Weighted clusters for the mixed-spin (1, 1/2) Heisenberg model on a partly bond-decorated star lattice, J = (1, 1)

Spins 1 (A sites) and 1/2 (B sites) sit on the infinite star lattice with an extra site on each bond of one kind. Its 2D cell has twelve sites (A1 to A6, B1 to B6), and A6(0,1) is A6 shifted by (0,1) cells. Each cell's 15 bonds form two symmetry classes:
class 1, J₁ = 1: A1–B1, A1–B2, A2–B3, A2–B6, A3–B2, A3–B4, A4–B1, A4–B4, A5–B3, A5–B5, A6–B5, A6–B6 (making hexagons)
class 2, J₂ = 1: A1–A2, A3–A6(0,1), A4–A5(−1,1) (original bonds, making dimers)
H = Σ J Sᵢ·Sⱼ counts each bond once, with ħ = 1. Bound the ground-state energy per site, e.

Bounds are rounded outwards (lower ones down, upper ones up). Gaps and percentages come from the printed numbers.

Let c₁, c₂ be the means of ⟨S·S⟩ over each class. Then e = c₁ + 0.25 c₂. Adding angular momenta shows 2c₁ ≥ −3/2 on a two-arm star (B1, A1, A4) and 2c₁ + c₂ ≥ −3 on a three-arm star (A1, B1, B2, A2). Multiplying by 0.25 and 0.25 and summing gives e ≥ −1.1250.

Any state bounds e from above. These repeat a unit along the given cell vectors, perhaps with commuting or disjoint gates on top, so that interval arithmetic can evaluate them on the infinite lattice.
optimized unit | repeated by | e ≤
twelve unentangled spins | (1,0) (0,1) | −0.75 + 10⁻⁶
twelve spins with 15 commuting gates exp(−iθSᶻSᶻ), one a bond, in local axes | (1,0) (0,1) | −0.9592
two 12-site clusters | (1,0) (1,−2) | −0.9683
one 12-site cluster joined by two 3-site gates | (1,0) (0,1) | −1.0096

For Anderson's cluster bound, spread one cell's total couplings, 12 for c₁ and 3 for c₂, over the matching terms in a cluster, to make an operator W. Averaged over its symmetry copies, ⟨W⟩ = 12e in the ground state, so e ≥ λ/12 for its lowest eigenvalue λ. The weights can be tuned, and other terms added with weights that cancel over equivalent places, since neither changes that average. These are six of 40 clusters tried with tuned weights, each the best trade-off of bound and simplicity in its size range, except V, picked as a weaker contrast:
I, a class-1 bond with two of its three neighbours: A1, B1, A4, A2
II, a class-1 bond with its three neighbours and one further site: A1, B1, B2, A4, A2, B6
III, A1 with its three neighbours and four further sites: A1, A2, B1, B2, A3, A4, B3, B6
IV, a class-1 hexagon with its three neighbours: A1, B1, A4, B4, A3, B2, A2, A6(0,1), A5(−1,1)
V, a class-2 bond with its four neighbours and four further sites: A1, A2, B1, B2, B3, B6, A3, A4, A5, A6
VI, A1 with two of its three neighbours and nine further sites: A1, B1, B2, A3, A4, B4, A6(0,1), A5(−1,1), B5(0,1), B5(−1,1), B6(0,1), B3(−1,1)

The table has certified lower bounds on e, with the number of free weights in brackets. The gap is from a row's best bound to the best trial state's energy, relative to that energy's magnitude, 1.0096.
cluster | sites | bonds by class | equal weights | tuned weights | added pair terms | added four-site terms | gap | seconds
I | 4 | 2+1 | −1.1694 | −1.1611 (1) | none free | none free | 15% | <0.1
II | 6 | 4+1 | −1.1643 | −1.1073 (3) | −1.0967 (5) | −1.0965 (6) | 8.6% | <0.1
III | 8 | 6+1 | −1.0823 | −1.0619 (2) | −1.0542 (6) | −1.0540 (15) | 4.4% | 0.3
IV | 9 | 6+3 | −1.0535 | none free | none free | none free | 4.3% | 0.1
V | 10 | 8+1 | −1.1122 | −1.0577 (1) | −1.0535 (3) | −1.0535 (4) | 4.3% | 1
VI | 12 | 10+2 | −1.0698 | −1.0505 (4) | −1.0412 (19) | not run | 3.1% | 16
On VI, tuned weights close 32% of the gap from −1.0698 and added pair terms 15%.

Number the sites of IV from 1 to 9. Equal weights put 2 for c₁ on 1–2, 1–6, 2–3, 3–4, 4–5, 5–6; 1 for c₂ on 1–7, 3–9, 5–8. For total Sᶻ = 1/2, 3/2, 5/2, 7/2, 9/2, W's lowest levels are −12.6409, −12.6409, −11.2327, −9.3279, −6.9552, and no other sector goes below the least of them. Interval Cholesky factorization proves W ≥ −12.6409, so e ≥ −1.0535.

The best lower bound is the table's entry for VI with added pair terms, whose certificate isn't printed. So −1.0412 ≤ e ≤ −1.0096, which is 0.2596 to 0.2912 below the unentangled state's −0.75. Quantum Monte Carlo on 768 sites at temperature 1/20 gives an uncertified −1.0202 ± 0.0002, 66% of the way from the lower bound to the upper.
uncertified mean | optimum of cluster VI | best trial state | difference × coefficient in e
c₁ | −0.6868 | −0.6604 | 0.0264
c₂ | −1.4172 | −1.3971 | 0.0050
The last column adds up to 0.0314, which differs from cluster VI's gap of 0.0316 owing to rounding.

Reusing cluster IV, without added terms, at other values of J₂ gives these bounds, beside its uncertified means:
J₂ | e ≥ | c₁ | c₂
0.25 | −0.8017 | −0.73 | −1.20
0.5 | −0.8804 | −0.72 | −1.31
0.75 | −0.9648 | −0.70 | −1.39
1.25 | −1.1457 | −0.68 | −1.50
1.5 | −1.2409 | −0.66 | −1.55
2 | −1.4388 | −0.63 | −1.62
Used as a trial state at another J₂, the original ground state has energy e + (0.25 c₂)(J₂ − 1), which can't be below that row's bound. Since e ≤ −1.0096, J₂ = 2 gives c₂ ≥ (−1.4388 + 1.0096)/0.25 ≥ −1.717 and J₂ = 0.25 gives c₂ ≤ (−0.8017 + 1.0096)/(−0.1875) ≤ −1.108.